He₄⁶⁺ as a chain of two pairs: a lower bound from the local energy of a Jastrow function, built term by term from a shortlist

Two electrons move around these fixed nuclei, with positions (x, y, z) in bohr:
  1: charge 2 at (0, 0, −2.1)
  2: charge 2 at (0, 0, −0.9)
  3: charge 2 at (0, 0, 0.9)
  4: charge 2 at (0, 0, 2.1)
E is the ground-state energy. In atomic units, without the constant repulsion between the nuclei, H = −∇²/2 + V, where ∇ acts on the coordinates of both electrons, u is the distance between them, and V is 1/u plus the sum over electrons and nuclei of −(charge)/(distance). Write Δ for ∇².
A variational calculation with many Gaussians gives −10.748, a little above E (computed). The task is to prove a lower bound without a basis set.

Terms that are alike share a coefficient, and are written as sums:
  Σ is over all the nuclei
  Σ_A is over nuclei 1 and 4
  Σ_B is over nuclei 2 and 3
  Σ_K is over the pairs (1, 2) and (4, 3), 1.2 apart
  Σ_L is over the pair (2, 3), 1.8 apart
Inside a sum, a is an electron's distance from the first nucleus and b from the second. So |∇a| = 1 and Δa = 2/a, and c = ∇a·∇b is the cosine of the angle between the directions to the two nuclei. Also r² = x² + y² + z². A term for one electron stands for its sum over both.
Terms for both electrons depend on u and, inside a sum, on the electrons' distances a₁ and a₂ from the nucleus, on Hylleraas's coordinates s = a₁ + a₂ and t = a₁ − a₂, and on the scalar product h of their positions measured from it. In those terms p = a₁a₂, and c is instead h/p, the cosine of the angle between the electrons. Then
  |∇s|² = 2, |∇t|² = 2, |∇u|² = 2, |∇h|² = (s² + t²)/2, ∇s·∇t = 0, ∇s·∇u = s(1 − c)/u, ∇s·∇h = sc, ∇t·∇u = t(1 + c)/u, ∇t·∇h = −tc, ∇u·∇h = −u, Δs = 2s/p, Δt = −2t/p, Δu = 4/u, Δh = 0.
They may also use v = z/√(0.5 + r²), with a subscript for the electron.

The local energy of φ = exp(−S) is
  W = Hφ/φ = V + ΔS/2 − |∇S|²/2.
For any state ψ, integration by parts gives ⟨ψ|H − W|ψ⟩ = ∫|∇ψ − ψ∇φ/φ|²/2 ≥ 0, so E ≥ inf W (Barta's inequality). Here S must be finite inside the region. It may have cusps, but no kink across a surface, which would add a delta function to W. W is concave in the coefficients of S, so optimizing them is a convex problem with one constraint for each configuration, and only a few constraints are active. Adding a multiple of f to S changes W at the rate Δf/2 − ∇S·∇f. It can raise the best bound by at most its coefficient times the sum of these rates, weighted by the active constraints' Lagrange multipliers. Limits are for ε → 0⁺. Where W diverges, the constraint is that its leading coefficient is not negative, and the rates are those of that coefficient. The rates use the printed coefficients. Multipliers and optimized values are only computed. The multipliers add up to 1, apart from those where W diverges, and negligible ones are left out. “Proved” means that W ≥ the bound was verified for all configurations by interval arithmetic on boxes, with 1/r as a coordinate far away, and with each pole bounded through its coefficient. In six dimensions that is costly, so only the last S is proved. To keep it affordable, the optimization holds the coefficient of each pole at a nucleus above 0.024, and that of 1/u above 0.15. The proved bound is rounded down, and the gaps and the final percentage come from the printed energies.

Start with S = α Σ_A(a) + β Σ_B(a), a product of orbitals on all the nuclei. W's poles at the nuclei must not be negative, so α ≥ 2 and β ≥ 2. But far away all the ∇a are parallel, so |∇S|² tends to at least 128, and the best bound is only −64. S needs each cusp only near its own nucleus.

The first new term comes from a scan of logarithms and reciprocals of sums over the nuclei, with constants sized from the charges and the variational calculation. Every candidate in turn is added, with all the coefficients roughly optimized, and one is picked by how much of the gap to the computed E it closes, with a penalty for its length. The other candidates shown are sampled afterwards, favouring those that gain, but leaving out any that beat it or nearly tie.

Round 1. About 40 candidates are tried for a term γf, including these:
  f = ln(Σ(exp(−4a))), for which, with m for the sum, ∇m = Σ((−4 exp(−4a))∇a), Δm = Σ((16 − 8/a) exp(−4a)) and Δf = Δm/m − |∇m|²/m².
  f = ln(0.5 Σ_A(exp(−4a)) + Σ_B(exp(−4a))).
  f = ln(Σ(exp(−2.5a))), for which, with m for the sum, ∇m = Σ((−2.5 exp(−2.5a))∇a), Δm = Σ((6.25 − 5/a) exp(−2.5a)) and Δf = Δm/m − |∇m|²/m².
  f = ln(0.5 Σ_A(exp(−1.5a)) + Σ_B(exp(−1.5a))).
  f = 1/Σ(1/(3 + a)), for which, with m for the sum, ∇m = Σ((−1/(3 + a)²)∇a), Δm = Σ(2/(3 + a)³ − 2/(a(3 + a)²)) and Δf = 2|∇m|²/m³ − Δm/m².
With all the coefficients optimized again:
  f | best γ | bound
  ln(Σ(exp(−4a))) | −0.46 | −14.1
  ln(0.5 Σ_A(exp(−4a)) + Σ_B(exp(−4a))) | −0.49 | −14.0
  ln(Σ(exp(−2.5a))) | −0.87 | −12.1
  ln(0.5 Σ_A(exp(−1.5a)) + Σ_B(exp(−1.5a))) | −1.7 | −11.2
  1/Σ(1/(3 + a)) | 23 | −12.1
Keep ln(0.5 Σ_A(exp(−1.5a)) + Σ_B(exp(−1.5a))), so that S = α Σ_A(a) + β Σ_B(a) + γ ln(0.5 Σ_A(exp(−1.5a)) + Σ_B(exp(−1.5a))).
Refined further, the optimum has γ ≈ −1.66, β ≈ −0.114 and α ≈ 0.274, and before rounding gives inf W ≈ −11.21 (computed), which leaves a gap of 0.46 to the computed E.
At the optimum, the active constraint is:
  (1) electron 1 at (0.36, 0, −0.83), 0.37 from nucleus 2; electron 2 at (−0.43, 0, 2.01), 0.44 from nucleus 4; u ≈ 2.9: multiplier 1

Later terms often gain nothing until others are there, so a larger search, which is not shown, first makes a shortlist. From about 220 simple terms, sized in the same way, it adds many to S, picking each to reduce the mean square of W's shortfall below a goal near the computed E. It then drops the least useful of them until eight are left, and repeats the adding and dropping twice more.
The later rounds go back to the S of round 1, and only decide in what order to add these terms, and when to stop. Each optimizes roughly with every unused one, then fully with the three that look best, and keeps the best of those. Their pairs are tried too, and the best pair is kept instead if it does clearly better and none of the three gains much alone. Only then are the pairs shown, without near-ties. A few other terms are drawn at random for comparison. They are never kept, and are left out if they nearly tie with the best of the three, or beat it.

Round 2. The shortlist has eight candidates for a term δf, and these look best:
  f = v₁v₂.
  f = ln(2 Σ_A(exp(−2.5a)) + Σ_B(exp(−2.5a))).
  f = ln(0.5 Σ_A(exp(−4a)) + Σ_B(exp(−4a))).
Others, for comparison:
  f = Σ_A(t²/(1 + s + u)²), Δf = Σ_A(4/(1 + s + u)² − 4t²/(p(1 + s + u)²) − 8t²(2 + c)/(u(1 + s + u)³) − 4st²/(p(1 + s + u)³) + 12st²(1 − c)/(u(1 + s + u)⁴) + 24t²/(1 + s + u)⁴).
  f = Σ_B(√(0.1 + a²)), Δf = Σ_B(3/√(0.1 + a²) − a²/((0.1 + a²)√(0.1 + a²))).
  f = Σ_K(ln(1 + (a − b)²)), Δf = Σ_K(4(a − b)/(a(1 + (a − b)²)) − 4(a − b)/(b(1 + (a − b)²)) + 4(1 − c)/(1 + (a − b)²) + 8(a − b)²(c − 1)/(1 + (a − b)²)²).
  f = u/(1 + u), Δf = 4/(u(1 + u)) − 8/(1 + u)² + 4u/(1 + u)³.
With all the coefficients optimized again:
  f | rate at (1) | best δ | bound
  v₁v₂ | 0.33 | 0.30 | −11.15
  ln(2 Σ_A(exp(−2.5a)) + Σ_B(exp(−2.5a))) | −1.2 | −0.046 | −11.17
  ln(0.5 Σ_A(exp(−4a)) + Σ_B(exp(−4a))) | −2.6 | −0.011 | −11.19
  Σ_A(t²/(1 + s + u)²) | 0.065 | 0.27 | −11.20
  Σ_B(√(0.1 + a²)) | 0.44 | 0.035 | −11.20
  Σ_K(ln(1 + (a − b)²)) | −1.5 | −0.021 | −11.19
  u/(1 + u) | −0.073 | −0.19 | −11.20
Keep v₁v₂, so that S = α Σ_A(a) + β Σ_B(a) + γ ln(0.5 Σ_A(exp(−1.5a)) + Σ_B(exp(−1.5a))) + δv₁v₂.
Refined further, the optimum has δ ≈ 0.302, γ ≈ −1.64, β ≈ −0.11 and α ≈ 0.269, and before rounding gives inf W ≈ −11.15 (computed), which leaves a gap of 0.40.
At the optimum, the active constraints are:
  (1) electron 1 at (−0.4, 0.01, 2.01), 0.41 from nucleus 4; electron 2 at (0.51, 0, −0.74), 0.53 from nucleus 2; u ≈ 2.9: multiplier 0.99
  (2) electron 1 at (−0.4, 0, 2), 0.41 from nucleus 4; electron 2 at (0.4, 0, −2), 0.41 from nucleus 1; u ≈ 4.1: multiplier 0.01
  (3) electron 1 at (ε, 0, 0.9), on nucleus 3; electron 2 at (0.6, 0, −1.8), 0.67 from nucleus 1; u ≈ 2.8: εW → β − 1.3γ − 2 (to three digits), multiplier 0.69

Round 3. The shortlist has seven candidates for a term ηf, and these look best:
  f = ln(2 Σ_A(exp(−2.5a)) + Σ_B(exp(−2.5a))).
  f = ln(0.5 Σ_A(exp(−4a)) + Σ_B(exp(−4a))).
  f = Σ_B(1/(1 + a²)), Δf = Σ_B(8a²/(1 + a²)³ − 6/(1 + a²)²).
Others, for comparison:
  f = Σ_A(t²/(3 + s + u)), Δf = Σ_A(4/(3 + s + u) − 4t²/(p(3 + s + u)) − 4t²(2 + c)/(u(3 + s + u)²) − 2st²/(p(3 + s + u)²) + 4st²(1 − c)/(u(3 + s + u)³) + 8t²/(3 + s + u)³).
  f = (v₁ − v₂)².
With all the coefficients optimized again:
  f | rates at (1), (2), (3) | weighted sum | best η | bound
  ln(2 Σ_A(exp(−2.5a)) + Σ_B(exp(−2.5a))) | 0.35, −2.0, −2.2 | −1.2 | −0.091 | −11.07
  ln(0.5 Σ_A(exp(−4a)) + Σ_B(exp(−4a))) | 0.28, −2.0, −4.0 | −2.5 | −0.016 | −11.12
  Σ_B(1/(1 + a²)) | 0.57, 0.89, 0 | 0.57 | 0.039 | −11.14
  Σ_A(t²/(3 + s + u)) | 0.43, −0.86, 0 | 0.42 | 0.046 | −11.13
  (v₁ − v₂)² | 0.21, −0.79, 0 | 0.2 | 0.049 | −11.14
Keep ln(2 Σ_A(exp(−2.5a)) + Σ_B(exp(−2.5a))), so that S = α Σ_A(a) + β Σ_B(a) + γ ln(0.5 Σ_A(exp(−1.5a)) + Σ_B(exp(−1.5a))) + δv₁v₂ + η ln(2 Σ_A(exp(−2.5a)) + Σ_B(exp(−2.5a))).
Refined further, the optimum has η ≈ −0.0907, δ ≈ 0.409, γ ≈ −1.45, β ≈ −0.0687 and α ≈ 0.212, and before rounding gives inf W ≈ −11.07 (computed), which leaves a gap of 0.32.
At the optimum, the active constraints are:
  (1) electron 1 at (0.6, 0, −0.9), 0.60 from nucleus 2; electron 2 at (−0.6, 0, 1.2), 0.67 from nucleus 3; u ≈ 2.4: multiplier 0.66
  (2) electron 1 at (−0.3, 0, 2), 0.32 from nucleus 4; electron 2 at (0.6, 0, −0.7), 0.63 from nucleus 2; u ≈ 2.8: multiplier 0.33
  (3) electron 1 at (0.04, 0, 1.03), 0.14 from nucleus 3; electron 2 at (0, 0, 2.4), 0.30 from nucleus 4; u ≈ 1.4: multiplier 0.01
  (4) electron 1 at (ε, 0, 0.9), on nucleus 3; electron 2 at (0.3, 0, 2.7), 0.67 from nucleus 4; u ≈ 1.8: εW → β − 1.3γ − 2.25η − 2 (to three digits), multiplier 0.92

Round 4. The shortlist has six candidates for a term ζf, and these look best:
  f = Σ_B(ln(1 + a²)), Δf = Σ_B(6/(1 + a²) − 4a²/(1 + a²)²).
  f = Σ_B(1/(1 + a²)).
  f = u/(2 + u), Δf = 4/(u(2 + u)) − 8/(2 + u)² + 4u/(2 + u)³.
Others, for comparison:
  f = ln(Σ(exp(−a))), for which, with m for the sum, ∇m = Σ((−exp(−a))∇a), Δm = Σ((1 − 2/a) exp(−a)) and Δf = Δm/m − |∇m|²/m².
  f = Σ_B(t²/(0.5 + s + u)²), Δf = Σ_B(4/(0.5 + s + u)² − 4t²/(p(0.5 + s + u)²) − 8t²(2 + c)/(u(0.5 + s + u)³) − 4st²/(p(0.5 + s + u)³) + 12st²(1 − c)/(u(0.5 + s + u)⁴) + 24t²/(0.5 + s + u)⁴).
  f = Σ_A(t²u/(3 + s)³), Δf = Σ_A(4t²(2 + c)/(u(3 + s)³) + 4u/(3 + s)³ − 4t²u/(p(3 + s)³) + 6st²(c − 1)/(u(3 + s)⁴) − 6st²u/(p(3 + s)⁴) + 24t²u/(3 + s)⁵).
  f = Σ_L(ab/(0.5 + a + b)), Δf = Σ_L(2a/(b(0.5 + a + b)) + 2b/(a(0.5 + a + b)) + 2c/(0.5 + a + b) − 2a(2 + c)/(0.5 + a + b)² − 2b(2 + c)/(0.5 + a + b)² + 4ab(1 + c)/(0.5 + a + b)³).
With all the coefficients optimized again:
  f | rates at (1), (2), (3), (4) | weighted sum | best ζ | bound
  Σ_B(ln(1 + a²)) | −0.79, −0.092, −2.1, 0 | −0.57 | −0.029 | −11.06
  Σ_B(1/(1 + a²)) | 0.98, 0.72, −1.1, 0 | 0.87 | 0.032 | −11.06
  u/(2 + u) | −0.19, −0.052, −0.016, 0 | −0.14 | −0.27 | −11.04
  ln(Σ(exp(−a))) | 1.13, −0.0892, −3.43, −0.660 | 0.075 | 0.23 | −11.07
  Σ_B(t²/(0.5 + s + u)²) | 0.34, 0.20, −2.0, −0.31 | −0.015 | no gain (meaning under about 1% of what is left to gain)
  Σ_A(t²u/(3 + s)³) | 0.036, −0.033, 0.069, 0 | 0.014 | no gain
  Σ_L(ab/(0.5 + a + b)) | −0.76, −0.44, 2.5, 0.78 | 0.096 | 0.052 | −11.07
Some pairs, as ζf + κg:
  f | g | best ζ, κ | bound
  u/(2 + u) | Σ_B(ln(1 + a²)) | −0.26, −0.016 | −11.04
  Σ_B(1/(1 + a²)) | Σ_B(ln(1 + a²)) | 0.21, 0.18 | −11.02
  u/(2 + u) | Σ_B(1/(1 + a²)) | −0.25, 0.027 | −11.03
Keep Σ_B(1/(1 + a²)) and Σ_B(ln(1 + a²)), so that S = α Σ_A(a) + β Σ_B(a) + γ ln(0.5 Σ_A(exp(−1.5a)) + Σ_B(exp(−1.5a))) + δv₁v₂ + η ln(2 Σ_A(exp(−2.5a)) + Σ_B(exp(−2.5a))) + ζ Σ_B(1/(1 + a²)) + κ Σ_B(ln(1 + a²)).
Refined further, the optimum has κ ≈ 0.184, ζ ≈ 0.212, η ≈ −0.0826, δ ≈ 0.356, γ ≈ −1.56, β ≈ −0.172 and α ≈ 0.156, and before rounding gives inf W ≈ −11.022 (computed), which leaves a gap of 0.27.
At the optimum, the active constraints are:
  (1) electron 1 at (−0.41, 0, 1.27), 0.55 from nucleus 3; electron 2 at (0.83, 0, −0.99), 0.83 from nucleus 2; u ≈ 2.6: multiplier 0.5
  (2) electron 1 at (0.35, 0, −0.78), 0.37 from nucleus 2; electron 2 at (−0.4, 0, 1.92), 0.44 from nucleus 4; u ≈ 2.8: multiplier 0.18
  (3) electron 1 at (−0.06, 0, 0.71), 0.20 from nucleus 3; electron 2 at (0.39, 0, −1.93), 0.43 from nucleus 1; u ≈ 2.7: multiplier 0.15
  (4) electron 1 at (−0.12, 0, 1.04), 0.18 from nucleus 3; electron 2 at (0.4, 0, 2.4), 0.50 from nucleus 4; u ≈ 1.5: multiplier 0.12
  (5) electron 1 at (−0.4, 0, 1.9), 0.45 from nucleus 4; electron 2 at (0.7, 0, −0.9), 0.70 from nucleus 2; u ≈ 3.0: multiplier 0.05

Round 5. The shortlist has four candidates for a term νf, and these look best:
  f = ln(0.5 Σ_A(exp(−4a)) + Σ_B(exp(−4a))).
  f = u/(2 + u).
  f = Σ(t²/(3 + s)³), Δf = Σ(4/(3 + s)³ − 4t²/(p(3 + s)³) − 6st²/(p(3 + s)⁴) + 24t²/(3 + s)⁵).
Others, for comparison:
  f = Σ_B(u/(1 + s)²), Δf = Σ_B(4/(u(1 + s)²) − 4s(1 − c)/(u(1 + s)³) − 4su/(p(1 + s)³) + 12u/(1 + s)⁴).
  f = Σ_A(t⁴/(3 + s)⁴), Δf = Σ_A(24t²/(3 + s)⁴ − 8t⁴/(p(3 + s)⁴) − 8st⁴/(p(3 + s)⁵) + 40t⁴/(3 + s)⁶).
With all the coefficients optimized again:
  f | rates at (1), (2), (3), (4), (5) | weighted sum | best ν | bound
  ln(0.5 Σ_A(exp(−4a)) + Σ_B(exp(−4a))) | 5.40, −2.71, −12.5, −11.4, 2.97 | −0.88 | −0.0056 | −11.019
  u/(2 + u) | −0.20, −0.025, 0.14, −0.14, −0.10 | −0.11 | −0.27 | −11.005
  Σ(t²/(3 + s)³) | 0.034, 0.023, −0.043, −0.072, 0.042 | 0.0082 | 0.95 | −11.018
  Σ_B(u/(1 + s)²) | −0.061, −0.064, −0.16, −0.17, −0.0039 | −0.087 | −0.17 | −11.014
  Σ_A(t⁴/(3 + s)⁴) | 0.021, 0.068, 0.11, 0.015, 0.046 | 0.043 | 0.35 | −11.009
Keep u/(2 + u), so that S = α Σ_A(a) + β Σ_B(a) + γ ln(0.5 Σ_A(exp(−1.5a)) + Σ_B(exp(−1.5a))) + δv₁v₂ + η ln(2 Σ_A(exp(−2.5a)) + Σ_B(exp(−2.5a))) + ζ Σ_B(1/(1 + a²)) + κ Σ_B(ln(1 + a²)) + νu/(2 + u).
Refined further, the optimum has ν ≈ −0.268, κ ≈ 0.204, ζ ≈ 0.223, η ≈ −0.0982, δ ≈ 0.337, γ ≈ −1.55, β ≈ −0.178 and α ≈ 0.153, and before rounding gives inf W ≈ −11.005 (computed), which leaves a gap of 0.26.
At the optimum, the active constraints are:
  (1) electron 1 at (0.15, 0, 0.7), 0.25 from nucleus 3; electron 2 at (0.44, 0, −1.9), 0.48 from nucleus 1; u ≈ 2.6: multiplier 0.27
  (2) electron 1 at (0.53, 0.02, 1.26), 0.64 from nucleus 3; electron 2 at (0.54, 0, −1.26), 0.65 from nucleus 2; u ≈ 2.5: multiplier 0.23
  (3) electron 1 at (−0.4, 0, 1.3), 0.57 from nucleus 3; electron 2 at (0.9, 0, −1), 0.91 from nucleus 2; u ≈ 2.6: multiplier 0.22
  (4) electron 1 at (0.41, 0, 1.91), 0.45 from nucleus 4; electron 2 at (0.75, 0, −0.87), 0.75 from nucleus 2; u ≈ 2.8: multiplier 0.15
  (5) electron 1 at (0.02, 0, 1.075), 0.18 from nucleus 3; electron 2 at (0.44, 0, 2.36), 0.51 from nucleus 4; u ≈ 1.4: multiplier 0.13

Round 6. The shortlist has three candidates for a term τf:
  f = Σ_B(t²/(1 + u)²), Δf = Σ_B(4/(1 + u)² − 4t²/(p(1 + u)²) − 8t²(2 + c)/(u(1 + u)³) + 12t²/(1 + u)⁴).
  f = Σ(t²/(3 + s)³).
  f = ln(0.5 Σ_A(exp(−4a)) + Σ_B(exp(−4a))).
Others, for comparison:
  f = ln(1 + r²), Δf = 6/(1 + r²) − 4r²/(1 + r²)².
  f = Σ(u/(3 + s)), Δf = Σ(4/(u(3 + s)) − 2s(1 − c)/(u(3 + s)²) − 2su/(p(3 + s)²) + 4u/(3 + s)³).
With all the coefficients optimized again:
  f | rates at (1), (2), (3), (4), (5) | weighted sum | best τ | bound
  Σ_B(t²/(1 + u)²) | −1.1, 0.34, 0.67, 0.37, −3.5 | −0.47 | −0.076 | −10.979
  Σ(t²/(3 + s)³) | 0.0031, 0.029, 0.031, 0.048, −0.073 | 0.012 | 1.1 | −10.998
  ln(0.5 Σ_A(exp(−4a)) + Σ_B(exp(−4a))) | −6.89, 4.85, 6.07, 3.76, −12.4 | −0.46 | no gain
  ln(1 + r²) | 2.54, −1.05, −1.27, −0.708, −2.17 | −0.22 | −0.089 | −10.996
  Σ(u/(3 + s)) | 0.88, 0.0048, −0.90, 0.44, 0.47 | 0.17 | 0.035 | −11.001
Some pairs, as τf + ξg:
  f | g | best τ, ξ | bound
  Σ_B(t²/(1 + u)²) | Σ(t²/(3 + s)³) | −0.18, 2.0 | −10.951
  Σ(t²/(3 + s)³) | ln(0.5 Σ_A(exp(−4a)) + Σ_B(exp(−4a))) | 1.1, −0.0029 | −10.997
  Σ_B(t²/(1 + u)²) | ln(0.5 Σ_A(exp(−4a)) + Σ_B(exp(−4a))) | −0.099, −0.010 | −10.971
Keep Σ_B(t²/(1 + u)²) and Σ(t²/(3 + s)³), so that S = α Σ_A(a) + β Σ_B(a) + γ ln(0.5 Σ_A(exp(−1.5a)) + Σ_B(exp(−1.5a))) + δv₁v₂ + η ln(2 Σ_A(exp(−2.5a)) + Σ_B(exp(−2.5a))) + ζ Σ_B(1/(1 + a²)) + κ Σ_B(ln(1 + a²)) + νu/(2 + u) + τ Σ_B(t²/(1 + u)²) + ξ Σ(t²/(3 + s)³).
Refined further, the optimum has ξ ≈ 2.01, τ ≈ −0.181, ν ≈ −0.778, κ ≈ 0.0905, ζ ≈ 0.182, η ≈ −0.0894, δ ≈ 0.391, γ ≈ −1.51, β ≈ −0.101 and α ≈ 0.251, and before rounding gives inf W ≈ −10.951 (computed), which leaves a gap of 0.20.
The search went on, but no later round gained much, so the rest of the shortlist is left unused.

With the coefficients rounded one at a time, optimizing the rest again, and with room left for the interval arithmetic,
  S = 0.26 Σ_A(a) − 0.1 Σ_B(a) − 1.5 ln(0.5 Σ_A(exp(−1.5a)) + Σ_B(exp(−1.5a))) + 0.4v₁v₂ − 0.09 ln(2 Σ_A(exp(−2.5a)) + Σ_B(exp(−2.5a))) + 0.18 Σ_B(1/(1 + a²)) + 0.09 Σ_B(ln(1 + a²)) − 0.8u/(2 + u) − 0.2 Σ_B(t²/(1 + u)²) + 2 Σ(t²/(3 + s)³)
is proved to give E ≥ −10.98. Without the electrons' repulsion the energy would be −11.353 (computed), so the bound recovers about 62% of what the repulsion adds.